Lower bounds from smaller clusters, for a trion on a neutral donor with hole mass 1 and electron masses 5, 5 and 1

Five point charges move in continuous three-dimensional space, with H = Σ pᵢ²/2mᵢ + Σᵢ<ⱼ qᵢqⱼ/rᵢⱼ and ħ = 1. Particles 1 to 5 have charges +1, −1, −1, +1, −1 and masses ∞, 5, 5, 1, 1. E is the bottom of the spectrum, with identical particles symmetric in space. Labels such as 12 name groups of particles. Bound E by splitting H.

Bounds are rounded outwards (lower ones down, upper ones up). Gaps, and percentages of them, come from the printed numbers.

If H is split into pieces, E is at least the sum of their ground energies. An attraction −g/r with kinetic energy νk²/2, where the momentum k is conjugate to the separation, has the ground energy −g²/(2ν). An isolated pair has ν = 1/mᵢ + 1/mⱼ:
attracting pairs | g | ν | energy alone
12, 13 | 1 | 0.2 | −2.5
15 | 1 | 1 | −0.5
24, 34 | 1 | 1.2 | −5/12
45 | 1 | 2 | −0.25

Drop the repulsions (14, 23, 25, 35) and divide each particle's kinetic energy equally among its attractions. Rounded down, the pairs get ν₁₂ = ν₁₃ = 0.1; ν₁₅ = 0.5; ν₂₄ = ν₃₄ = 13/30; ν₄₅ = 5/6, so E ≥ −½[2 × 1/0.1 + 1/0.5 + 2 × 1/(13/30) + 1/(5/6)] ≥ −13.908. Better, particle 2 gives all to 12; 3 gives all to 13; 4 gives 0.5 to 24 and 0.5 to 34; 5 gives 0.5 to 15 and 0.5 to 45. Then ν₁₂ = ν₁₃ = 0.2; ν₁₅ = ν₂₄ = ν₃₄ = ν₄₅ = 0.5, and E ≥ −½[2 × 1/0.2 + 4 × 1/0.5] = −9.000.

Any combination Σcₙpₙ with cⱼ − cᵢ = 1 (and c₁ = 0) is conjugate to the separation of i and j. A semidefinite program picks
k₁₂ = p₂ + 0.006p₃ + 0.187p₄ + 0.04p₅, ν₁₂ = 0.1936
k₁₃ = 0.006p₂ + p₃ + 0.187p₄ + 0.04p₅, ν₁₃ = 0.1936
k₁₅ = 0.003p₂ + 0.003p₃ + 0.088p₄ + p₅, ν₁₅ = 0.662
k₂₄ = −0.103p₂ + 0.023p₃ + 0.897p₄ + 0.127p₅, ν₂₄ = 0.542
k₃₄ = 0.023p₂ − 0.103p₃ + 0.897p₄ + 0.127p₅, ν₃₄ = 0.542
k₄₅ = −0.009p₂ − 0.009p₃ − 0.367p₄ + 0.633p₅, ν₄₅ = 0.795
To three decimals, Σνk² is 0.2p₂² + 0.2p₃² + 0.998p₄² + 0.999p₅² + 0.001p₂·p₄ − 0.001p₂·p₅ + 0.001p₃·p₄ − 0.001p₃·p₅, and twice the kinetic energy is 0.2p₂² + 0.2p₃² + p₄² + p₅². Unrounded, the latter minus the former is positive semidefinite. So E ≥ −½[2 × 1/0.1936 + 1/0.662 + 2 × 1/0.542 + 1/0.795] ≥ −8.395.

A triple can also keep part of a repulsion. Each takes a positive part of the kinetic form, which fixes its three ν (rounded here, with their shares of the isolated values; the rest of each is spent in triples that lack that pair). Its energy is at least inf (hφ)/φ for its Hamiltonian h and any φ > 0 (Barta). Here log φ is a polynomial of 255 terms in compactified distances, and Bernstein expansions verify the infimum. With optimized shares:
123: potential −0.71/r₁₂ − 0.71/r₁₃ + 0.78/r₂₃, with ν₁₂ = 0.1357 (68%), ν₁₃ = 0.1357 (68%), ν₂₃ = 0.2590 (65%). Its pair 12 alone would have −1.857, and the triple is above −1.8746.
125 (and likewise 135): potential −0.12/r₁₂ − 0.48/r₁₅ + 0.47/r₂₅, with ν₁₂ = 0.02507 (13%), ν₁₅ = 0.40119 (40%), ν₂₅ = 0.38223 (32%). Its pair 12 alone would have −0.2872, and the triple is above −0.3071.
124 (and likewise 134): potential −0.17/r₁₂ − 0.48/r₂₄ + 0.475/r₁₄, with ν₁₂ = 0.03837 (19%), ν₂₄ = 0.30592 (25%), ν₁₄ = 0.12760 (13%). Its pair 12 alone would have −0.3766, and the triple is above −0.3836.
234: potential −0.18/r₂₄ − 0.18/r₃₄ + 0.22/r₂₃, with ν₂₄ = 0.1615 (13%), ν₃₄ = 0.1615 (13%), ν₂₃ < 0.0001. Its pair 24 alone would have −0.1003, and the triple is above −0.1017.
245 (and likewise 345): potential −0.34/r₂₄ − 0.48/r₄₅ + 0.53/r₂₅, with ν₂₄ = 0.2786 (23%), ν₄₅ = 0.5552 (28%), ν₂₅ = 0.0472 (3.9%). Its pair 24 alone would have −0.2075, and the triple is above −0.2086.
145: potential −0.04/r₁₅ − 0.04/r₄₅ + 0.05/r₁₄, with ν₁₅ = 0.05184 (5.2%), ν₄₅ = 0.05184 (2.6%), ν₁₄ < 0.00001. Its pair 45 alone would have −0.0154, and the triple is above −0.0156.
So E ≥ −1.8746 − 2 × 0.3071 − 2 × 0.3836 − 0.1017 − 2 × 0.2086 − 0.0156 ≥ −3.791.

From above, 300 correlated Gaussians give E ≤ −3.069, in ball arithmetic. Relative to that energy:
pieces | E ≥ | gap | seconds
pairs, equal shares | −13.908 | 353% | –
pairs, tuned shares | −9.000 | 193% | –
pairs, mixed momenta | −8.395 | 174% | 0.03
triples | −3.791 | 24% | 140
Thus −3.791 ≤ E ≤ −3.069, from the row for triples. Triples close 86% of the gap that pairs leave.

The rest is uncertified. The triples' own trial energies add up to −3.716, so up to about 10% of their gap comes from bounding them, and the rest from the splitting. With the repulsions dropped, the best triples would give about −8.23. In the Gaussian state the repulsion is 0.764 (14), 1.61 (23) and 0.0128 (25, 35), or 45% of the pairs' gap of 5.326. Each triple's mean in that state exceeds its bound. The last column is the loss, relative to |E|, of the best splitting without that triple and its copies.
triple | mean | excess, over all copies | loss without it
123 | −1.8320 | 0.0426 | 53%
125 (×2) | −0.2447 | 0.1248 | 9.7%
124 (×2) | −0.2843 | 0.1986 | 20%
234 | 0.1263 | 0.2280 | 3.4%
245 (×2) | −0.1717 | 0.0738 | 15%
145 | 0.0377 | 0.0533 | under 0.5%

The relaxations' optimal ⟨1/r⟩, beside the Gaussian state's:
pairs | coupling | pairs' optimum | triples' optimum | Gaussians
12, 13 | −1 | 5.17 | 2.7 | 3.46
14 | +1 | dropped | 0.091 | 0.764
15 | −1 | 1.51 | 0.54 | 0.00638
23 | +1 | dropped | 0.21 | 1.61
24, 34 | −1 | 1.85 | 0.68 | 0.793
25, 35 | +1 | dropped | not resolved | 0.00638
45 | −1 | 1.26 | 0.38 | 0.00638